Uncertainty principles compared for a quadratic-plus-quartic potential in three dimensions

(a) A particle in three dimensions has H = −∇² + V with V = 9r⁴ − 4r² (ħ²/2m = 1). E₀ is its lowest energy with angular momentum ℓ = 2. Find which inequalities for the kinetic energy T bound E₀, and how well.
(b) As in (a), with ℓ = 3.

Bounds are rounded outwards (lower ones down, upper ones up). Gaps and percentages come from the rounded numbers as printed.

(a) Writing ψ = r²Yf(r), with Y a spherical harmonic, makes f a radial function in 7 dimensions, with ∇²f = f″ + 6f′/r and weight r⁶.

The radial field r^q has divergence (q + 6)r^(q − 1), so Cauchy–Schwarz gives 4T⟨r^(2q)⟩ ≥ (q + 6)²⟨r^(q − 1)⟩². The power means ⟨r^k⟩^(1/k) grow with k.

Hardy, q = −1. T ≥ (25/4)⟨1/r²⟩, so H ≥ U = 9r⁴ − 4r² + 25/(4r²), and
  r²(U − 41/4) = 9r⁶ − 4r⁴ − 41r²/4 + 25/4 = (r² − 4/5)²(9r² + 751/80) + (81/80)(r² − 22/45)² ≥ 0
gives E₀ ≥ 41/4 = 10.25.

Coulomb, q = 0. With s = 1/⟨1/r⟩, T ≥ 9/s². But ⟨r²⟩ ≥ s² points the wrong way for −4r², so the minimum of 9s⁴ − 4s² + 9/s², about 13.68, is not shown to be a bound.

Heisenberg, q = 1. With s = √⟨r²⟩, T ≥ 49/(4s²), while ⟨r⁴⟩ ≥ s⁴ and ⟨r²⟩ = s². So ⟨H⟩ ≥ F = 9s⁴ − 4s² + 49/(4s²), and
  s²(F − 103/6) = 9s⁶ − 4s⁴ − 103s²/6 + 49/4 = 9s²(s² − 1)² + 14(s² − 157/168)² + 47/2016 ≥ 0
gives E₀ ≥ 103/6 > 17.166.

Upper bound. The mean energy of any trial state is at least E₀. The state f = e^(−ar²/2) has ⟨rⁿ⁺²⟩/⟨rⁿ⟩ = (n + 7)/(2a), and kinetic energy 7a/2. So ⟨H⟩ = 7a/2 + 567/(4a²) − 14/a, which has a minimum near a = 4.02, and a = 4 gives E₀ ≤ 14 + 567/64 − 7/2 = 1239/64 < 19.360.

A more flexible state does better. Take f = (1 + 7r²/4)φ with φ = e^(−21r²/8), so that f′/φ = −147r³/16 − 7r/4. Averaging over the normalized φ², ⟨rⁿ⁺²⟩/⟨rⁿ⟩ = 2(n + 7)/21, so ⟨r²⟩ = 2/3, ⟨r⁴⟩ = 4/7, ⟨r⁶⟩ = 88/147 and ⟨r⁸⟩ = 2288/3087. Then
  norm = ⟨49r⁴/16 + 7r²/2 + 1⟩ = 7/4 + 7/3 + 1 = 61/12
  kinetic = ⟨21609r⁶/256 + 1029r⁴/32 + 49r²/16⟩ = 1617/32 + 147/8 + 49/24 = 6811/96
  potential = ⟨441r⁸/16 + 77r⁶/4 − 5r⁴ − 4r²⟩ = 143/7 + 242/21 − 20/7 − 8/3 = 185/7
and E₀ ≤ (6811/96 + 185/7)/(61/12) = 65437/3416 < 19.157.

So 17.166 ≤ E₀ ≤ 19.157, a gap of 10% of the height above the bottom of the well (19.6). Numerically (uncertified) E₀ ≈ 19.1337. On the same scale the lower bounds 10.250 and 17.166 miss it by 45% and 10%, and the upper bounds 19.360 and 19.157 by 1.2% and 0.12%.

(b) Writing ψ = r³Yf(r), with Y a spherical harmonic, makes f a radial function in 9 dimensions, with ∇²f = f″ + 8f′/r and weight r⁸.

The radial field r^q has divergence (q + 8)r^(q − 1), so Cauchy–Schwarz gives 4T⟨r^(2q)⟩ ≥ (q + 8)²⟨r^(q − 1)⟩².

Hardy, q = −1. T ≥ (49/4)⟨1/r²⟩, so H ≥ U = 9r⁴ − 4r² + 49/(4r²), and
  r²(U − 17) = 9r⁶ − 4r⁴ − 17r² + 49/4 = (r² − 1)²(9r² + 10) + 4(r² − 3/4)² ≥ 0
gives E₀ ≥ 17.

Coulomb, q = 0. With s = 1/⟨1/r⟩, T ≥ 16/s². But ⟨r²⟩ ≥ s² points the wrong way for −4r², so the minimum of 9s⁴ − 4s² + 16/s², about 20.96, is not shown to be a bound.

Heisenberg, q = 1. With s = √⟨r²⟩, T ≥ 81/(4s²), while ⟨r⁴⟩ ≥ s⁴ and ⟨r²⟩ = s². So ⟨H⟩ ≥ F = 9s⁴ − 4s² + 81/(4s²), and
  s²(F − 149/6) = 9s⁶ − 4s⁴ − 149s²/6 + 81/4 = 9s²(s² − 7/6)² + 17(s² − 445/408)² + 263/9792 ≥ 0
gives E₀ ≥ 149/6 > 24.83.

Upper bound. Take f = φ = r^(2/3) e^(−5r²/2), so that f′/φ = 2/(3r) − 5r. Averaging over the normalized φ², ⟨rⁿ⁺²⟩/⟨rⁿ⟩ = (3n + 31)/30, so ⟨1/r²⟩ = 6/5, ⟨r²⟩ = 31/30 and ⟨r⁴⟩ = 1147/900. Then
  kinetic = ⟨25r² − 20/3 + 4/(9r²)⟩ = 155/6 − 20/3 + 8/15 = 197/10
  potential = ⟨9r⁴ − 4r²⟩ = 1147/100 − 62/15 = 2201/300
and E₀ ≤ 197/10 + 2201/300 = 8111/300 < 27.04.

So 24.83 ≤ E₀ ≤ 27.04, a gap of 8.1% of the height above the bottom of the well (27.4). Numerically (uncertified) E₀ ≈ 26.964. On the same scale the lower bounds 17.00 and 24.83 miss it by 36% and 7.8%, and the upper by 0.28%.